Conditions for an energy difference from 2-RDM bounds: 6 electrons in 6 orbitals of thiazole with its C2–H7 bond stretched to 2.55 Å

Thiazole (C₃H₃NS, SMILES c1cscn1, with its heavy atoms numbered from the left), with its C2–H7 bond stretched from 1.07 to 2.55 Å. Bond lengths in Å: C1–C2 1.36; C2–S 1.72. We keep 6 electrons in 6 localized RHF/6-31G orbitals, and freeze the other 38. Filled in the mean field: 1 = σ(C2–S), 2 = σ(C2–H7), 3 = π(C1–C2). Empty: 4 = π*(C1–C2), 5 = σ*(C2–S), 6 = σ*(C2–H7).

H = Σ h_pq E_pq + ½ Σ (pq|rs)(E_pq E_rs − δ_qr E_ps), where E_pq = a_p†a_q + b_p†b_q, and a and b annihilate up and down electrons. Our bounds are for this finite model, defined by these rounded integrals, with h_pq = h_qp, (pq|rs) = (qp|rs) = (rs|pq) and all others zero. Repulsion integrals under 10 were replaced by their mean field. All energies are in millihartree.
h11 = −2746, h22 = −1969, h33 = −2110, h44 = −1803, h55 = −1849, h66 = −1873, h12 = −108, h15 = −339, h16 = −6, h25 = −47, h26 = −460, h34 = 301, h56 = −10
(11|11) = 623, (11|22) = 307, (11|33) = 357, (11|44) = 369, (11|55) = 538, (11|66) = 317, (22|22) = 422, (22|33) = 283, (22|44) = 287, (22|55) = 297, (22|66) = 435, (33|33) = 437, (33|44) = 439, (33|55) = 345, (33|66) = 292, (44|44) = 461, (44|55) = 360, (44|66) = 297, (55|55) = 512, (55|66) = 310, (66|66) = 474
(12|12) = 17, (13|13) = 19, (14|14) = 19, (15|15) = 129, (16|16) = 19, (23|23) = 12, (24|24) = 15, (25|25) = 15, (26|26) = 182, (34|34) = 125, (35|35) = 12, (36|36) = 10, (45|45) = 17, (46|46) = 13, (56|56) = 18
(11|12) = 11, (11|15) = 54, (11|16) = −23, (11|25) = 34, (11|26) = 124, (11|34) = −96, (22|12) = 22, (22|15) = 69, (22|16) = 26, (22|26) = 17, (22|34) = −69, (33|12) = 11, (33|15) = 80, (33|26) = 109, (33|56) = −25, (44|12) = 15, (44|15) = 82, (44|26) = 115, (44|56) = −22, (55|12) = 11, (55|15) = 51, (55|16) = −19, (55|25) = 24, (55|26) = 123, (55|34) = −90, (66|12) = 18, (66|15) = 79, (66|16) = 24, (66|34) = −74
(12|15) = 22, (12|16) = 15, (12|26) = 24, (12|34) = −15, (13|14) = −18, (13|24) = −10, (13|35) = 13, (13|45) = −16, (14|24) = 11, (14|35) = −13, (14|45) = 16, (15|26) = 49, (15|34) = −43, (15|56) = −16, (16|56) = 11, (23|24) = −12, (23|36) = 10, (23|46) = −11, (24|36) = −11, (24|46) = 13, (25|56) = 13, (26|34) = −45, (26|56) = −15, (35|45) = −13, (36|46) = −11

Let Δ be the energy of the lowest triplet with 6 electrons less that of the lowest singlet with 6, which is a spin gap within these orbitals. The difference of two lower bounds only estimates Δ. A rigorous window takes each lower bound against the other state's upper bound, so its width is the sum of the two gaps. Which conditions narrow it? The variational 2-RDM (two-electron reduced density matrix) lower bound, or bootstrap, is a semidefinite program. Its unknowns are the one- and two-body moments (expectation values), and it minimizes ⟨H⟩ under conditions that the true state meets. The moments that it finds, the minimizer, need not be those of any state. They can be taken real, and averaged over spin rotations and the changes of orbitals' signs that leave H unchanged. For an open shell, averaging over rotations makes the program smaller but the bound weaker. We start with the sum rules ⟨N⟩ = 6, ⟨E_pq N⟩ = 6⟨E_pq⟩ and ⟨S²⟩ = 0 for the singlet, or ⟨N⟩ = 6, ⟨E_pq N⟩ = 6⟨E_pq⟩ and ⟨S²⟩ = 2 for the triplet, and with ⟨O†O⟩ ≥ 0 for every O that removes two electrons (the P condition), adds two (Q) or moves one (G). At each step we try further conditions, going on to larger ones, up to a limit, if none gains much. We shortlist them by their results, and from that list keep for both states the cheapest that narrows the window at least half as much as the best. Where a cost differs between the states we give the larger.

For orbital 1, say, α1 = a1†a1, β1 = b1†b1, α1′ = 1 − α1, n1 = E11, m1 = 2 − n1, q1 = n1 − 1, S1 is its spin, and z1, s1 and d1 project on zero, single and double occupation. Numbers are computed in floating point unless they are called proved. Proved bounds are rounded outwards. Unproved energies and gains can be off by 1 in their last digit, as we round them so that they add up. Working uses the printed numbers, an expectation value given without working uses the unrounded moments, and a 0 may be a small number rounded.

The upper bounds come from trial states. Their main configurations are given as the number of electrons in each orbital, with their weights rounded down.
With 6 electrons, the lowest singlet eigenvector is at −8601.858, with 222000 78.7%, 202002 16.2%, 220200 2.2%, 211101 0.84%, 200202 0.51%, 022020 0.47%.
With 6 electrons, the lowest triplet eigenvector is at −8560.770, with 212001 93.2%, 210201 2.7%, 212010 1.2%, 211101 0.80%, 012021 0.57%, 221100 0.35%.
They put Δ at 41.088.

Step 1. P, Q and G leave gaps of 6.457 and 9.188. So the difference of the two lower bounds has an error of −2.731, and the window on Δ has width 15.645.

We look at the singlet. We show a few of the moments, rounded, in units of 10⁻⁴. We mostly pick ones that differ a lot from the trial state's, or that a test below depends on.
moment | meaning | trial state | minimizer
m3 | holes in π(C1–C2) | 674 | 797
m1n4 | holes in σ(C2–S) times electrons in π*(C1–C2) | 41 | 134
m3n4 | holes in π(C1–C2) times electrons in π*(C1–C2) | 1234 | 1482
m3n6 | holes in π(C1–C2) times electrons in σ*(C2–H7) | 310 | 550
n4n6 | electrons in π*(C1–C2) times electrons in σ*(C2–H7) | 309 | 523
E43² | a pair from π(C1–C2) to π*(C1–C2) | −3283 | −3544
E51² | a pair from σ(C2–S) to σ*(C2–S) | −1546 | −1713
Against the trial state, the minimizer changes the terms of H that move no electrons by +6.98. Among the others, it saves most on moving a pair from π(C1–C2) to π*(C1–C2) (−3.26), then a pair from σ(C2–S) to σ*(C2–S) (−2.16), then two electrons from σ(C2–S) and σ(C2–H7) to σ*(C2–S) and σ*(C2–H7) (−1.90).
With K = n4 + n5 + n6 electrons excited, ⟨K(K − 1)⟩/⟨K⟩ would be 1 for double excitations alone. It is 1.13 in the trial state and 1.32 in the minimizer, whose excitations come in larger bunches.

To find the numbered tests, we scan thousands of simple inequalities at the minimizer, and pick a few that it breaks, favouring short ones with a large estimated gain.

(1) An odd number of electrons in σ(C2–S), π(C1–C2) and π*(C1–C2) leaves a net spin. With Y = m1 + m3 − n4 − 1 and T = S1 + S3 − S4, Y + 2Tz is odd, so its square is at least 1, and averaging over rotations gives 3Y² + 4T² ≥ 3.
⟨Y²⟩ = ⟨1 − m1 − m3 + 3 n4 + 2 z1 + 2 z3 + 2 d4 + 2 m1m3 − 2 m1n4 − 2 m3n4⟩ = 10000 − 205 − 797 + 3(748) + 2(87) + 2(357) + 2(359) + 2(100) − 2(134) − 2(1482) = 9816
⟨T²⟩ = ⟨¾ s1 + ¾ s3 + ¾ s4 + 2 S1·S3 − 2 S1·S4 − 2 S3·S4⟩ = ¾(32) + ¾(83) + ¾(31) + 2(−18) − 2(11) − 2(2) = 47.5
⟨3Y² + 4T² − 3⟩ = 3(9816) + 4(47.5) − 30000 = −362, which is impossible. The trial state gives 517.

We look at the triplet.
moment | meaning | trial state | minimizer
s2 | σ(C2–H7) singly occupied | 9914 | 9086
s6 | σ*(C2–H7) singly occupied | 9810 | 9092
m3n4 | holes in π(C1–C2) times electrons in π*(C1–C2) | 1302 | 1825
S3·S6 | spin correlation of π(C1–C2) and σ*(C2–H7) | −13 | 190
E62² | a pair from σ(C2–H7) to σ*(C2–H7) | −43 | −601
Against the trial state, the minimizer changes the terms of H that move no electrons by +18.06. Among the others, it saves most on moving a pair from σ(C2–H7) to σ*(C2–H7) (−10.15), then a pair from π(C1–C2) to π*(C1–C2) (−7.60), then a pair from σ(C2–S) to σ*(C2–S) (−3.88).

(2) The spin of σ*(C2–H7) can couple to π(C1–C2) only while that holds one electron, and S3·S6 is −¾ in a singlet and ¼ in a triplet. So S3·S6 ≤ ¼ s3.
⟨¼ s3 − S3·S6⟩ = ¼(191) − 190 ≈ −142, which is impossible. The trial state gives 52. Mixing in 142/194 ≈ 73% of the trial state would repair it, so alone it can close at most that much of the gap.

Erdahl's T2 condition is ⟨O†O + OO†⟩ ≥ 0 for any sum O of products of a creator followed by two annihilators. The three-body terms cancel.
(3) This tests the amplitude for moving an electron from σ(C2–H7) to σ*(C2–H7) with the T2 operators u = E23a4 and v = E63a4, writing (u,v) for ⟨u†v + vu†⟩.
(u,u) = ⟨½ m3 + ½ n4 + ½ q2m3 − ½ q2n4 − ½ m3n4 − 2 S2·S3⟩ = ½(1033) + ½(922) + ½(33) − ½(−18) − ½(1825) − 2(151) = −211.5, which is already impossible
(v,v) = ⟨½ m3 + ½ n4 − ½ m3n4 + ½ m3q6 − ½ n4q6 − 2 S3·S6⟩ = ½(1033) + ½(922) − ½(1825) + ½(10) − ½(39) − 2(190) = −329.5, which is already impossible
(u,v) = ⟨−½ E62n4 + E63E32⟩ = −½(−21) + 145 = 155.5
For O = u − v, (O,O) = −211.5 + (−329.5) − 2(155.5) = −852, which is impossible. The trial state gives 60.

T1 is like T2, but for products of three annihilators. T2′ extends T2 by letting each of its two squares add its own single annihilators, on any of the same orbitals, to O. Braces limit O to some orbitals. Three sets in braces give the orbitals for each of O's three factors. Doublet or quartet limits O to that spin. We can ask that a few orbitals have a positive reduced density matrix, with only the electron numbers and spins that the other orbitals can complete. Its higher moments are new unknowns, shared with any other condition on those orbitals.
A condition's cost is its number of Lagrange multipliers: one for an equation or inequality, and r(r + 1)/2 for each spin block with r rows, which makes 2034 for P, Q and G. Its gain is the rise in the bound when we add it and solve again.
To search for good orbitals for a type of condition, we estimate the gains of many choices for one state, solve with up to three of the most promising, and list the best for that state. Other candidates may just take the orbitals of a numbered test. In all we solve with 17 conditions, and list 10.
condition | cost | singlet's gain | triplet's gain | error | width
(2) alone | 1 | 0.000 | 0.684 | −2.047 | 14.961
(3) with any coefficients | 3 | 0.000 | 1.071 | −1.660 | 14.574
T2 on {2,6}†{3}{4} | 13 | 0.012 | 1.844 | −0.899 | 13.789
(2) for every choice of orbitals | 30 | 0.004 | 1.547 | −1.188 | 14.094
T1 on {3,4,6} | 37 | 0.083 | 1.906 | −0.908 | 13.656
quartet T2 on {1,2,3} | 45 | 0.100 | 0.047 | −2.784 | 15.498
(1) for every choice of orbitals | 60 | 0.090 | 0.750 | −2.071 | 14.805
T2′ on {3,6} | 81 | 0.000 | 0.505 | −2.226 | 15.140
density matrix of {1,3,4} | 105 | 0.245 | 0.429 | −2.547 | 14.971
quartet T2 on {1,2,4,5,6}†{1,4}{3,4} | 120 | 0.155 | 0.090 | −2.796 | 15.400
We keep (3) with any coefficients, and the gaps become 6.457 and 8.117.

Step 2. The triplet has the larger gap.
moment | meaning | trial state | minimizer
q2 | excess electrons in σ(C2–H7) | 56 | 455
s2 | σ(C2–H7) singly occupied | 9914 | 9372
m3n4 | holes in π(C1–C2) times electrons in π*(C1–C2) | 1302 | 1691
S4·S6 | spin correlation of π*(C1–C2) and σ*(C2–H7) | −26 | 103
E62² | a pair from σ(C2–H7) to σ*(C2–H7) | −43 | −387

The negative eigenvalues of the whole T1 matrix, over spin orbitals, add up to −1820 in those units, with most weight on products of the orbitals 234 (21%), 346 (17%), 125 (8%) and 156 (7%). Those of T2 add up to −6389, led by 4†24 (8%), 4†46 (8%), 4†34 (7%) and 2†34 (6%).

(4) W = S4·S5 − 3 S4·S6 vanishes unless π*(C1–C2) has an unpaired electron. If only orbital 5 has one too, W ≥ −¾, and if only 6 has, W ≥ −¾. If both have, W is −½ in the quartet and ½ ± ½√13 in the doublets. So, rounding down, W ≥ −(11/8) s4.
⟨(11/8) s4 + S4·S5 − 3 S4·S6⟩ = (11/8)(47) + (−4) − 3(103) ≈ −248, which is impossible. The trial state gives 280.

(5) This tests the amplitude for moving an electron from σ(C2–H7) to σ*(C2–H7) with the T2 operators u = E24a3 and v = E64a3.
(u,u) = ⟨½ m3 + ½ n4 + ½ q2m3 − ½ q2n4 − ½ m3n4 − 2 S2·S4⟩ = ½(974) + ½(866) + ½(29) − ½(−19) − ½(1691) − 2(105) = −111.5, which is already impossible
(v,v) = ⟨½ m3 + ½ n4 − ½ m3n4 + ½ m3q6 − ½ n4q6 − 2 S4·S6⟩ = ½(974) + ½(866) − ½(1691) + ½(10) − ½(29) − 2(103) = −141, which is already impossible
(u,v) = ⟨½ E62m3 + E42E64⟩ = ½(12) + 190 = 196
For O = u − v, (O,O) = −111.5 + (−141) − 2(196) = −644.5, which is impossible. The trial state gives 85.

We solve with 22 conditions, and list 11.
condition | cost | singlet's gain | triplet's gain | error | width
T2 on {2,6}†{3}{4} | 13 | 0.012 | 0.773 | −0.899 | 13.789
T1 on {2,3,4} | 37 | 0.084 | 1.025 | −0.719 | 13.465
T2′ on {4,6} | 81 | 0.010 | 0.304 | −1.366 | 14.260
density matrix of {4,5,6} | 105 | 0.097 | 1.068 | −0.689 | 13.409
T2′ on {2,6}†{4}{3,4} | 108 | 0.744 | 1.559 | −0.845 | 12.271
(4) for every choice of orbitals | 120 | 0.013 | 0.575 | −1.098 | 13.986
quartet T2 on {1,2,3,6}†{1,4,5}{3,4,5} | 300 | 0.319 | 0.118 | −1.861 | 14.137
T2′ on {3,4}†{2,6}{3,4} | 336 | 1.922 | 3.228 | −0.354 | 9.424
T2′ on {3,4,6} | 606 | 0.036 | 0.968 | −0.728 | 13.570
quartet T2 on {1,2,3,4}†{1,3,4,5}{2,3,4,5} | 820 | 0.946 | 0.313 | −2.293 | 13.315
T1 on {1,2,3,4,6} | 875 | 2.648 | 3.978 | −0.330 | 7.948
We keep T2′ on {3,4}†{2,6}{3,4}, and the gaps become 4.535 and 4.889.

Step 3. The triplet has the larger gap.
moment | meaning | trial state | minimizer
q2 | excess electrons in σ(C2–H7) | 56 | 315
s2 | σ(C2–H7) singly occupied | 9914 | 9574
m3n4 | holes in π(C1–C2) times electrons in π*(C1–C2) | 1302 | 1430
S1·S6 | spin correlation of σ(C2–S) and σ*(C2–H7) | 9 | 53
E62² | a pair from σ(C2–H7) to σ*(C2–H7) | −43 | −254

(6) X = m3 − n4, or 2 less the electrons in π(C1–C2) and π*(C1–C2), takes integer values, so X² ≥ X.
⟨X⟩ = ⟨m3 − n4⟩ = 876 − 799 = 77
⟨X²⟩ = ⟨m3 + n4 + 2 z3 + 2 d4 − 2 m3n4⟩ = 876 + 799 + 2(289) + 2(309) − 2(1430) = 11
⟨½X(X − 1)⟩ = ½(11) − ½(77) = −33, which is impossible. The trial state gives 5.5.

(7) W = S1·S3 − 3 S1·S6 vanishes unless σ(C2–S) has an unpaired electron. If only orbital 3 has one too, W ≥ −¾, and if only 6 has, W ≥ −¾. If both have, W is −½ in the quartet and ½ ± ½√13 in the doublets. So, rounding down, W ≥ −(11/8) s1.
⟨(11/8) s1 + S1·S3 − 3 S1·S6⟩ = (11/8)(55) + (−22) − 3(53) ≈ −105, which is impossible. The trial state gives 54.

We solve with 18 conditions, and list 9.
condition | cost | singlet's gain | triplet's gain | error | width
density matrix of {3,4} | 15 | 0.089 | 0.213 | −0.230 | 9.122
(6) for every choice of orbitals | 15 | 0.076 | 0.097 | −0.333 | 9.251
T2′ on {1,6} | 81 | 0.000 | 0.207 | −0.147 | 9.217
density matrix of {1,3,6} | 105 | 0.026 | 0.252 | −0.128 | 9.146
(7) for every choice of orbitals | 120 | 0.047 | 0.187 | −0.214 | 9.190
quartet T2 on {1,2,5,6} | 300 | 0.351 | 0.093 | −0.612 | 8.980
quartet T2 on {1,2,3,5}†{1,4,5,6}{2,4,5,6} | 820 | 1.041 | 0.574 | −0.821 | 7.809
T1 on {1,2,4,5,6} | 875 | 1.553 | 1.799 | −0.108 | 6.072
quartet T2 on {1,3,5}†{1,3,4,5,6}{2,3,4,5,6} | 1035 | 1.146 | 0.338 | −1.162 | 7.940
We keep T1 on {1,2,4,5,6}, and the gaps become 2.982 and 3.090.

Step 4. The triplet has the larger gap.
moment | meaning | trial state | minimizer
m1m3 | holes in σ(C2–S) times holes in π(C1–C2) | 42 | 141
m3n4 | holes in π(C1–C2) times electrons in π*(C1–C2) | 1302 | 1400
m3q6 | holes in π(C1–C2) times excess electrons in σ*(C2–H7) | −29 | −146
n4q6 | electrons in π*(C1–C2) times excess electrons in σ*(C2–H7) | −30 | −142
E41E53 | electrons from σ(C2–S) to π*(C1–C2) and from π(C1–C2) to σ*(C2–S) | 129 | 435

(8) This tests the amplitude for moving an electron from σ(C2–S) to σ(C2–H7) with the T2 operators u = E35a1, v = E25a3 and w = E35a2.
(u,u) = ⟨m1 − ½ m1m3 − ½ m1n5 + ½ m3n5 − 2 S3·S5⟩ = 2
(v,v) = ⟨½ m3 + ½ n5 + ½ q2m3 − ½ q2n5 − ½ m3n5 − 2 S2·S5⟩ = 473
(w,w) = ⟨1 − q2 − ½ m3 − ½ n5 + ½ q2m3 + ½ q2n5 + ½ m3n5 − 2 S3·S5⟩ = 9425
(u,v) = ⟨−½ E13E23⟩ = −36
(u,w) = ⟨−E21 + ½ E21m3 + ½ E21n5⟩ = −534
(v,w) = ⟨−½ E23²⟩ = −6
For O = 17u + v + w, (O,O) = 289(2) + 473 + 9425 + 34(−36) + 34(−534) + 2(−6) = −8916, which is impossible. The trial state gives 5585.

(9) This tests the amplitude for moving two electrons from π(C1–C2) to σ(C2–S) and σ(C2–H7) with the T1 operators u = a3b3a4, v = a1b2a4 and w = b1a2a4.
(u,u) = ⟨α3β3α4 + α3′β3′α4′⟩ = ⟨½ n4 + z3 − ½ m3n4⟩ = ½(792) + 296 − ½(1400) = −8, which is already impossible
(v,v) = ⟨α1β2α4 + α1′β2′α4′⟩ = ⟨¼ m1 + ¼ n4 − ¼ m1q2 − ¼ m1n4 + ¼ q2n4 − ⅓ S1·S2 + ⅓ S1·S4 − ⅓ S2·S4⟩ = ¼(220) + ¼(792) − ¼(65) − ¼(138) + ¼(128) − ⅓(−4) + ⅓(2) − ⅓(−22) ≈ 244
(w,w) = ⟨β1α2α4 + β1′α2′α4′⟩ = ⟨¼ m1 + ¼ n4 − ¼ m1q2 − ¼ m1n4 + ¼ q2n4 − ⅓ S1·S2 − ⅓ S1·S4 + ⅓ S2·S4⟩ = ¼(220) + ¼(792) − ¼(65) − ¼(138) + ¼(128) − ⅓(−4) − ⅓(2) + ⅓(−22) ≈ 228
(u,v) = ⟨a1†b2†b3a3⟩ = ⟨½ E13E23⟩ = ½(71) = 35.5
(u,w) = ⟨−a2†b1†b3a3⟩ = ⟨−½ E13E23⟩ = −½(71) = −35.5
(v,w) = ⟨−a1†b2†b1a2⟩ = ⟨⅔ S1·S2⟩ = ⅔(−4) ≈ −2.7
For O = 8u − v + w, (O,O) = 64(−8) + 244 + 228 − 16(35.5) + 16(−35.5) − 2(−2.7) ≈ −1171, which is impossible. The trial state gives 321. So alone it can close at most 1171/1492 ≈ 78% of the gap.

We solve with 20 conditions, and list 11.
condition | cost | singlet's gain | triplet's gain | error | width
(9) alone | 1 | 0.028 | 0.094 | −0.042 | 5.950
(8) with any coefficients | 6 | 0.000 | 0.050 | −0.058 | 6.022
quartet T2 on {1,3,4,5} | 300 | 0.082 | 0.000 | −0.190 | 5.990
quartet T2 on {1,2,3,4} | 300 | 0.024 | 0.034 | −0.098 | 6.014
density matrices of {1,3,4}, {2,4,6}, {3,4,5} and {3,5,6} | 420 | 0.057 | 0.363 | +0.198 | 5.652
T2′ on {1,5,6}†{1,5}{3,4} | 673 | 0.500 | 0.372 | −0.236 | 5.200
density matrix of {1,2,3,5} | 860 | 0.299 | 0.316 | −0.091 | 5.457
density matrix of {1,2,3,4} | 860 | 0.371 | 0.474 | −0.005 | 5.227
T1 on {1,3,4,5,6} | 875 | 0.639 | 0.663 | −0.084 | 4.770
quartet T2 on {1,2,3,4,5,6}†{1,3,4,5}{2,3,4,5} | 1830 | 0.997 | 0.300 | −0.805 | 4.775
all of T1 | 2695 | 1.598 | 1.968 | +0.262 | 2.506
We keep all of T1, and the gaps become 1.384 and 1.122. The window is narrower, but the two errors cancel less well than before.

In one more step we find no promising test that differs much from the earlier ones. We solve with 13 conditions, but the one that we would keep narrows the window by only 15%. We stop without it.

For comparison, P, Q and G would leave 0.183 and 0.310 with all of T2′ at a cost of 30201.

For the member of the multiplet with Sz = S, which S₊ annihilates, instead of the average over rotations, P, Q and G alone would cost 5772 and leave an energy gap of 1.831 for the triplet.

For the conditions that we kept, the Lagrange multipliers write H as a constant plus terms with nonnegative expectation values (a sum-of-squares certificate, too long to print). Rounding them and the trial states, checking in exact arithmetic and rounding the result outwards proves −8603.243 ≤ E(singlet) ≤ −8601.858 and −8561.893 ≤ E(triplet) ≤ −8560.769.
So 39.965 ≤ Δ ≤ 42.474.